Ground-state phase diagram of the Ising model on the 1/5-depleted square lattice

The infinite 1/5-depleted square lattice consists of the integer points (x, y) with x + 2y not divisible by 5, with metric R² = x² + y². Each site has a spin σ = ±1, and H = Σ J σᵢσⱼ, counting each pair once, with couplings labelled by symmetry class.

class | R² | example | pairs per site
1 | 1 | (1,0) to (2,0) | 1
1′ | 1 | (0,1) to (1,1) | 1/2
2′ | 2 | (1,0) to (2,1), ends share 2 class-1 neighbours | 1/2
4 | 5 | (−1,0) to (1,1) | 1

Bound the ground-state energy per site, E₀, for all real J₁, J₁′, J₂′ and J₄.

With spatial averages C = ⟨σᵢσⱼ⟩, the energy per site is E = J₁C₁ + (1/2)J₁′C₁′ + (1/2)J₂′C₂′ + J₄C₄. An inequality that holds in every state of a small cluster can be averaged over all the cluster's symmetry images. That makes it a linear constraint on these moments in any configuration, periodic or not. Below, a, b, c, … are the values on a cluster's sites, in order, and brackets give the classes of their pairs.

On the right triangle a (1,0), b (2,0), c (1,1) [ab, ac in class 1; bc in 2′], ⟨(b+c−a)²⟩ = 3 − 4C₁ + 2C₂′ ≥ 1, as the sum is odd, so L₁ = 1 − 2C₁ + C₂′ ≥ 0.
On the sites of L₁, (a+b+c)² ≥ 1 gives L₂ = 1 + 2C₁ + C₂′ ≥ 0.
On the 4-site cluster a (1,0), b (1,1), c (0,1), d (1,−1) [ab in 1; bc, da in 1′; cd in 4], one of a = b, b = c, c ≠ d, d = a must fail. Their failure rates obey (1 − C₁)/2 + 2(1 − C₁′)/2 + (1 + C₄)/2 ≥ 1, or L₃ = 2 − C₁ − 2C₁′ + C₄ ≥ 0.
On the sites of L₃, one of a = b, b ≠ c, c ≠ d, d ≠ a must fail. Their failure rates obey (1 − C₁)/2 + 2(1 + C₁′)/2 + (1 + C₄)/2 ≥ 1, or L₄ = 2 − C₁ + 2C₁′ + C₄ ≥ 0.
On a (1,0), b (1,−1), c (0,1), d (1,1) [da in 1; ab, cd in 1′; bc in 4], one of a = b, b = c, c = d, d ≠ a must fail. Their failure rates obey 2(1 − C₁′)/2 + (1 − C₄)/2 + (1 + C₁)/2 ≥ 1, or L₅ = 2 + C₁ − 2C₁′ − C₄ ≥ 0.
On a (0,1), b (1,−1), c (1,0), d (1,1) [cd in 1; bc, da in 1′; ab in 4], one of a = b, b ≠ c, c ≠ d, d ≠ a must fail. Their failure rates obey (1 − C₄)/2 + 2(1 + C₁′)/2 + (1 + C₁)/2 ≥ 1, or L₆ = 2 + C₁ + 2C₁′ − C₄ ≥ 0.
On a (2,0), b (3,0), c (1,−1), d (0,1), e (1,1) [ab, de in 1′; ea in 2′; bc, cd in 4], one of a = b, b = c, c = d, d = e, e ≠ a must fail. Their failure rates obey 2(1 − C₁′)/2 + 2(1 − C₄)/2 + (1 + C₂′)/2 ≥ 1, or L₇ = 3 − 2C₁′ + C₂′ − 2C₄ ≥ 0.
On the sites of L₇, one of a = b, b ≠ c, c ≠ d, d = e, e ≠ a must fail. Their failure rates obey 2(1 − C₁′)/2 + 2(1 + C₄)/2 + (1 + C₂′)/2 ≥ 1, or L₈ = 3 − 2C₁′ + C₂′ + 2C₄ ≥ 0.
On a (0,1), b (1,−1), c (3,0), d (2,0), e (1,1) [cd, ea in 1′; de in 2′; ab, bc in 4], one of a = b, b = c, c ≠ d, d ≠ e, e ≠ a must fail. Their failure rates obey 2(1 − C₄)/2 + 2(1 + C₁′)/2 + (1 + C₂′)/2 ≥ 1, or L₉ = 3 + 2C₁′ + C₂′ − 2C₄ ≥ 0.
On the sites of L₇, one of a ≠ b, b ≠ c, c ≠ d, d ≠ e, e ≠ a must fail. Their failure rates obey 2(1 + C₁′)/2 + 2(1 + C₄)/2 + (1 + C₂′)/2 ≥ 1, or L₁₀ = 3 + 2C₁′ + C₂′ + 2C₄ ≥ 0.
On a (1,−1), b (1,0), c (2,0), d (0,1), e (1,1), f (2,1), add these lines, whose means follow the arrows:
  −(bc + be + cf + ef) → −4C₁
  −2(ab + de) → −4C₁′
  bf + ce → 2C₂′
  4ad → 4C₄
  ac − bd → 0, in a further class 2, with R² = 2
  df − ae → 0, in a further class 3, with R² = 4
Over 2⁶ states the least sum is −6, so L₁₁ = 3 − 2C₁ − 2C₁′ + C₂′ + 2C₄ ≥ 0.
On the sites of L₁₁, add:
  −(bc + be + cf + ef) → −4C₁
  2(ab + de) → 4C₁′
  bf + ce → 2C₂′
  4ad → 4C₄
  bd − ac → 0, in class 2
  ae − df → 0, in class 3
Over 2⁶ states the least sum is −6, so L₁₂ = 3 − 2C₁ + 2C₁′ + C₂′ + 2C₄ ≥ 0.
On the sites of L₁₁, add:
  bc + be + cf + ef → 4C₁
  −2(ab + de) → −4C₁′
  bf + ce → 2C₂′
  −4ad → −4C₄
  bd − ac → 0, in class 2
  ae − df → 0, in class 3
Over 2⁶ states the least sum is −6, so L₁₃ = 3 + 2C₁ − 2C₁′ + C₂′ − 2C₄ ≥ 0.
On the sites of L₁₁, add:
  bc + be + cf + ef → 4C₁
  2(ab + de) → 4C₁′
  bf + ce → 2C₂′
  −4ad → −4C₄
  ac − bd → 0, in class 2
  df − ae → 0, in class 3
Over 2⁶ states the least sum is −6, so L₁₄ = 3 + 2C₁ + 2C₁′ + C₂′ − 2C₄ ≥ 0.

These, with the obvious 1 − C₂′ ≥ 0, 1 + C₄ ≥ 0 and 1 − C₄ ≥ 0, enclose a polytope with 14 vertices. As E is linear, its least value at a vertex bounds E₀ from below.

vertex | k with Lₖ = 0 | C₁ | C₁′ | C₂′ | C₄ | E
I | 1, 3, 5, 7 | 1 | 1 | 1 | 1 | (2J₁ + J₁′ + J₂′ + 2J₄)/2
II | 1, 2, 4, 6, 9, 10, 12, 14 | 0 | −1 | −1 | 0 | (−J₁′ − J₂′)/2
III | 2, 3, 5, 8 | −1 | 1 | 1 | −1 | (J₁′ + J₂′ − 2J₁ − 2J₄)/2
IV | 1, 3, 4, 11, 12 | 1 | 0 | 1 | −1 | (2J₁ + J₂′ − 2J₄)/2
V | 1, 4, 6, 9 | 1 | −1 | 1 | 1 | (2J₁ − J₁′ + J₂′ + 2J₄)/2
VI | 1, 2, 3, 5, 7, 8, 11, 13 | 0 | 1 | −1 | 0 | (J₁′ − J₂′)/2
VII | 2, 5, 6, 13, 14 | −1 | 0 | 1 | 1 | (J₂′ + 2J₄ − 2J₁)/2
VIII | 2, 4, 6, 10 | −1 | −1 | 1 | −1 | (J₂′ − 2J₁ − J₁′ − 2J₄)/2
IX | 5, 7, 13 | 0 | 1/2 | 0 | 1 | (J₁′ + 4J₄)/4
X | 3, 8, 11 | 0 | 1/2 | 0 | −1 | (J₁′ − 4J₄)/4
XI | 1, 2, 7, 9, 13, 14 | 0 | 0 | −1 | 1 | (2J₄ − J₂′)/2
XII | 1, 2, 8, 10, 11, 12 | 0 | 0 | −1 | −1 | (−J₂′ − 2J₄)/2
XIII | 6, 9, 14 | 0 | −1/2 | 0 | 1 | (4J₄ − J₁′)/4
XIV | 4, 10, 12 | 0 | −1/2 | 0 | −1 | (−J₁′ − 4J₄)/4

Periodic structures realize these:
I: σ = +1 everywhere.
II: σ = −1 only where 2x − y ≡ 1, 2 mod 5 (4-site cell).
III: σ = −1 only where 2x − y ≡ 1, 4 mod 5 (4-site cell).
IV: σ = −1 only where 2x − y ≡ 1, 2, 3, 4 mod 10 (8-site cell).
V: σ = −1 only where 3x + y ≡ 1, 2, 8, 9 mod 10 (8-site cell).
VI: σ = −1 only where 3x + y ≡ 1, 2, 3, 4 mod 10 (8-site cell).
VII: σ = −1 only where 2x − y ≡ 1, 4, 7, 8 mod 10 (8-site cell).
VIII: σ = −1 only where x + y ≡ 0 mod 2 (8-site cell).
IX: σ = −1 only where 2x − y ≡ 1, 2, 3, 6, 14, 17, 18, 19 mod 20 (16-site cell).
X: σ = −1 only where 2x − y ≡ 1, 2, 3, 7, 8, 9, 14, 16 mod 20 (16-site cell).
XI: σ = −1 only where x − 3y ≡ 1, 2, 3, 4, 8, 9, 16, 17 mod 20 (16-site cell).
XII: σ = −1 only where x − 3y ≡ 1, 3, 6, 9, 12, 14, 17, 18 mod 20 (16-site cell).
XIII: σ = −1 only where 4x + 3y ≡ 1, 3, 6, 8, 12, 14, 17, 19 mod 20 (16-site cell).
XIV: σ = −1 only where 4x + 3y ≡ 1, 2, 6, 7, 13, 14, 18, 19 mod 20 (16-site cell).

As all 14 are realized, the bound is always exact. A realized vertex is a ground state wherever no adjacent vertex (in brackets) is lower, for example:
XII: 2J₄ ≥ J₁′ (II), J₁′ + 2J₂′ ≥ 2J₁ (III), J₁ + J₂′ ≥ 0 (IV), J₁′ + 2J₄ ≥ 0 (VI), 2J₂′ ≥ 2J₁ + J₁′ (VIII), J₁′ + 2J₂′ ≥ 0 (X), 2J₂′ ≥ J₁′ (XIV).
XIII: J₁′ + 2J₂′ + 4J₄ ≤ 0 (II), 4J₁ + 2J₂′ ≥ J₁′ (V), J₁′ + 2J₂′ ≥ 4J₁ (VII), J₁′ ≥ 2J₂′ (XI).
XIV: 4J₄ ≥ J₁′ + 2J₂′ (II), 4J₁ + J₁′ + 2J₂′ ≥ 0 (IV), 2J₂′ ≥ 4J₁ + J₁′ (VIII), J₁′ ≥ 2J₂′ (XII).

The last table starts from the box in which each moment has its own range, and admits the Lₖ by cluster size. It counts the region's vertices and those that a structure realizes. The searches whose results were kept took 0.5 s.

inequalities | vertices | realized | relative volume
none | 16 | 4 | 2.91
up to 3 sites | 12 | 4 | 1.45
up to 4 sites | 12 | 8 | 1.03
up to 5 sites | 14 | 10 | 1.01
up to 6 sites | 14 | 14 | 1.00